Casimir inequalities for the spin-½ Heisenberg zigzag ladder with unequal legs

Each cell n ∈ ℤ has spins aₙ and bₙ of length ½ (ħ = 1), and

H = Σₙ [2 (aₙ·bₙ + bₙ·aₙ₊₁) + aₙ·aₙ₊₁ + 4 bₙ·bₙ₊₁].

Bound the ground-state energy per cell, e, in exact rationals by adding angular momenta.

Bounds and percentage ranges are rounded outwards (lower ends down, upper ends up), but a fraction's decimal after ≈ is rounded to the nearest. The gap and percentages come from the printed bounds.

Averaged over n, let x = ⟨aₙ·bₙ + bₙ·aₙ₊₁⟩/2, y = ⟨aₙ·aₙ₊₁⟩ and z = ⟨bₙ·bₙ₊₁⟩, so that e = 4x + y + 4z. A block here is two groups of spins, with one coupling inside each and one between them. The pairs in a group of total length A add up to [A(A + 1) − Σs(s + 1)]/2, and groups of lengths A ≥ B have a scalar product in [−B(A + 1), AB]. A block's lowest level, averaged over its images under the lattice's symmetries, is a linear inequality on the means, and a linear program combines these.

Single bonds give x ≥ −3/4, y ≥ −3/4 and z ≥ −3/4, so e ≥ −3 − 3/4 − 3 = −27/4 = −6.75.

Blocks of three spins:
- (b₁ + a₂ + b₂)² ≥ 3/4 (spin ½ or more) puts its three pairs' sum at or above (3/4 − 3×3/4)/2, so 2x + z ≥ −3/4 (the last optimum had −9/4).
- a₂·(a₁ + a₃) ≥ −½×(1 + 1), so y ≥ −1/2 (was −3/4).
- b₂·(b₁ + b₃) ≥ −½×(1 + 1), so z ≥ −1/2 (was −3/4).
Then e = 2(2x + z) + y + 2z ≥ −3/2 − 1/2 − 1 = −3. An optimal point is x = −1/8, y = −1/2, z = −1/2. Such blocks of four, five or six gain nothing in x, y and z alone.

Bring in the uncoupled p = ⟨aₙ·bₙ₊₁ + bₙ·aₙ₊₂⟩/2 and q = ⟨bₙ·bₙ₊₂⟩, which must cancel in the end:
- With b₁ + a₂ + a₃ + b₃ of length 0, 1 or 2, 4 b₂·(b₁ + a₂ + a₃ + b₃) + b₁·a₂ + b₁·a₃ + b₁·b₃ + a₂·a₃ + a₂·b₃ + a₃·b₃ is at least 0 − 3/2 = −3/2, −4 − 1/2 = −9/2 or −6 + 3/2 = −9/2, so 10x + y + 8z + 2p + q ≥ −9/2.
- With b₁ + a₂ of length 0 or 1, −2 b₃·(b₁ + a₂) + b₁·a₂ is at least 0 − 3/4 = −3/4 or −1 + 1/4 = −3/4, so x − 2p − 2q ≥ −3/4.
- (b₁ + b₂ + b₃)² ≥ 3/4 (spin ½ or more) puts its three pairs' sum at or above (3/4 − 3×3/4)/2, so 2z + q ≥ −3/4.
Then e = (4/11)(10x + y + 8z + 2p + q) + (4/11)(x − 2p − 2q) + (7/11)y + (4/11)z + (4/11)(2z + q) ≥ −18/11 − 3/11 − 7/22 − 2/11 − 3/11 = −59/22 ≈ −2.6818. An optimal point is x = −1/22, y = −1/2, z = −1/2, p = 9/88, q = 1/4.

All two-group blocks of up to six among seven consecutive spins (ordered a₁, b₁, a₂, …), with 9 unknowns, stay at −59/22. The uncoupled p and q were picked with hindsight, by trying subsets of the means in this program's certificate.

From above, take products of blocks in which two groups at full length are coupled to their least total spin. The projection theorem gives the moments, and a bond between blocks has their product. Periods of 1, 2, 3 and 4 cells were searched.
- Single spins, repeated every two cells: point a₁, b₁ up and a₂, b₂ down. Then x = (2×1/4 − 2×1/4)/4 = 0, y = −1/4 and z = −1/4, so e ≤ −5/4 = −1.25.
- Pairs, repeated every two cells: couple a₁ with a₂ to a singlet, so that ⟨a₁·a₂⟩ = −3/4; likewise b₁ with b₂. Then x = 0, y = (−3/4 + 0)/2 = −3/8 and z = (−3/4 + 0)/2 = −3/8, so e ≤ −15/8 = −1.875.
- Up to four spins, repeated every two cells: couple a₁ + b₂ (spin 1) with b₁ + a₂ (spin 1) to a singlet, so that, for example, ⟨a₁·b₁⟩ = −1/2. Then x = (−2×1/2 + 1/4 + 0)/4 = −3/16, y = (−1/2 + 0)/2 = −1/4 and z = (−1/2 + 0)/2 = −1/4, so e ≤ −2.

Numerically, weighted clusters of 13 spins certify e ≥ −2.390 (1 s for the best cluster tried), and a matrix-product state of bond dimension 32 certifies e ≤ −2.328 (0.5 s). The gap between the rational bounds −59/22 and −2 is 0.682, about 29% of |e| ≈ 2.328. By the numerical bounds, the rational lower bound's own error is 42 to 52% of that gap.

The matrix-product state has x = −0.081, y = −0.400, z = −0.401, p = 0.080 and q = 0.143 (uncertified). Its excess over −59/22 is the sum of each inequality's slack times its multiplier:

inequality | slack | multiplier | product
10x + y + 8z + 2p + q ≥ −9/2 | 0.385 | 4/11 | 0.140
x − 2p − 2q ≥ −3/4 | 0.223 | 4/11 | 0.081
y ≥ −1/2 | 0.100 | 7/11 | 0.064
z ≥ −1/2 | 0.099 | 4/11 | 0.036
2z + q ≥ −3/4 | 0.091 | 4/11 | 0.033

These products, from the rounded means, add up to 0.354.

With coupling J on the z bonds, e = 4x + y + Jz. Keep to coupled pairs. Other blocks then matter too:
- b₁·(a₁ + a₂) ≥ −½×(1 + 1), so x ≥ −1/2.
- (a₁ + b₁ + a₂)² ≥ 3/4 (spin ½ or more) puts its three pairs' sum at or above (3/4 − 3×3/4)/2, so 2x + y ≥ −3/4.

J | optimal x, y, z | e ≥
0 to 1 | −1/2, 1/4, 1/4 | −7/4 + (1/4)J
1 to 8 | −1/8, −1/2, −1/2 | −1 − (1/2)J